A one-dimensional complex A₃B with contact forces

The real line holds three bosons A of mass 1 and charge −1 and one particle B of mass 2 and charge 2. H = Σpᵢ²/2mᵢ + Σgᵢⱼδ(xᵢ − xⱼ) over six pairs (ħ = 1), with the charges' products g(AA) = 1 and g(AB) = −2. Is A₃B stable, and where is the bottom E of its spectrum?

Decimal bounds, including those on the margin of stability, are rounded outwards (lower ones down, upper ones up). Percentages come from the printed bounds.

A pair of reduced mass μ has the cusp exp(−κ|x|), with κ = −μg: κ(AA) = −1 × 1/2 = −1/2 and κ(AB) = 2 × 2/3 = 4/3. So AB is bound at −½ × 4/3 × 2 = −4/3.

Hall–Post: the internal kinetic energy is the sum of the pairs' relative ones with weights (mᵢ + mⱼ)/5, and each weight divides that pair's energy. Dropping the AA repulsion leaves E ≥ −3 × (4/3)/(3/5) = −20/3 ≥ −6.6667.

Barta: E is at least the least Hψ/ψ of any positive ψ. The product ψ of the six cusps cancels every δ, and decays in each gap at the rate a = Σκ of the pairs spanning it. With vᵢ = −∂ᵢ ln ψ/mᵢ, the two orderings up to reflection have
ordering | a | v | Hψ/ψ = −Σ½mv² | probability
AAAB | 1/3, 5/3, 4 | −1/3, −4/3, −7/3, 2 | −1/18 − 8/9 − 49/18 − 4 = −23/3 | 1/13
AABA | 1/3, 5/3, 1/3 | −1/3, −4/3, 2/3, 1/3 | −1/18 − 8/9 − 4/9 − 1/18 = −13/9 | 12/13
The least value, in AAAB, proves E ≥ −23/3 ≥ −7.6667. The probabilities go as 1/Πa, and averaging gives E ≤ −25/13 ≤ −1.9230.

The v need not be a gradient. Squaring ∂ᵢ + mᵢvᵢ proves E ≥ −max Σ½mv² whenever the separation speeds of two neighbours, before and after their exchange, add up to at least −2g: −2 for AA and 4 for AB. The optimum rounds to this, with v reversed and negated in mirror images.
ordering | v | Σ½mv²
AAAB | 0, −0.65, −1.65, 1.15 | 2.895
AABA | −0.64, −1.64, 0.36, 1.56 | 2.896
In AABA, for instance, AA has 2 × (−1) = −2, AB has 2 + 2 = 4 with ABAA and BA has 1.2 + 2.8 = 4 with AAAB. Hence E ≥ −2.896.

For an upper bound, let the rate in a gap depend freely on the two groups that it separates: a = 0.83 for A–A₂B, 3.3 for B–A₃ and 2 for A₂–AB.
ordering | probability | v | Σ½mv² | contacts Σga
AAAB | 0.2010 | −0.83, −1.17, −1.3, 1.65 | 4.596 | 0.83 + 2 − 6.6 = −3.77
AABA | 0.7990 | −0.83, −1.17, 0.585, 0.83 | 1.716 | 0.83 − 4 − 1.66 = −4.83
The unrounded entries give E ≤ −2.3224, and sums of 3, 8 and 24 such functions, with identical particles told apart and then symmetrized, give −2.4340, −2.4704 and −2.4783 (0.96 s).

Against E ≤ −2.4783, relative gaps are 169% for Hall–Post, 209% for Barta and 17% for the unrounded v, whose bound is −2.8956 (5 ms). Dropping the AA repulsion lowers that to −4.211. Uncertified, the optimum's multipliers (and the trial state) give probability 0.596 (0.736) to AABA and 0.404 (0.264) to AAAB, while ⟨δ⟩ is 0.21 (0.37) for AA and 1.07 (1.01) for AB.

The same bound on the fragments gives thresholds of at least −2.2500 for A + A₂B, −4/3 for A₂ + AB and 0 for B + A₃. So A₃B is stable, by at least 0.2283, or about 9.2% of |E|.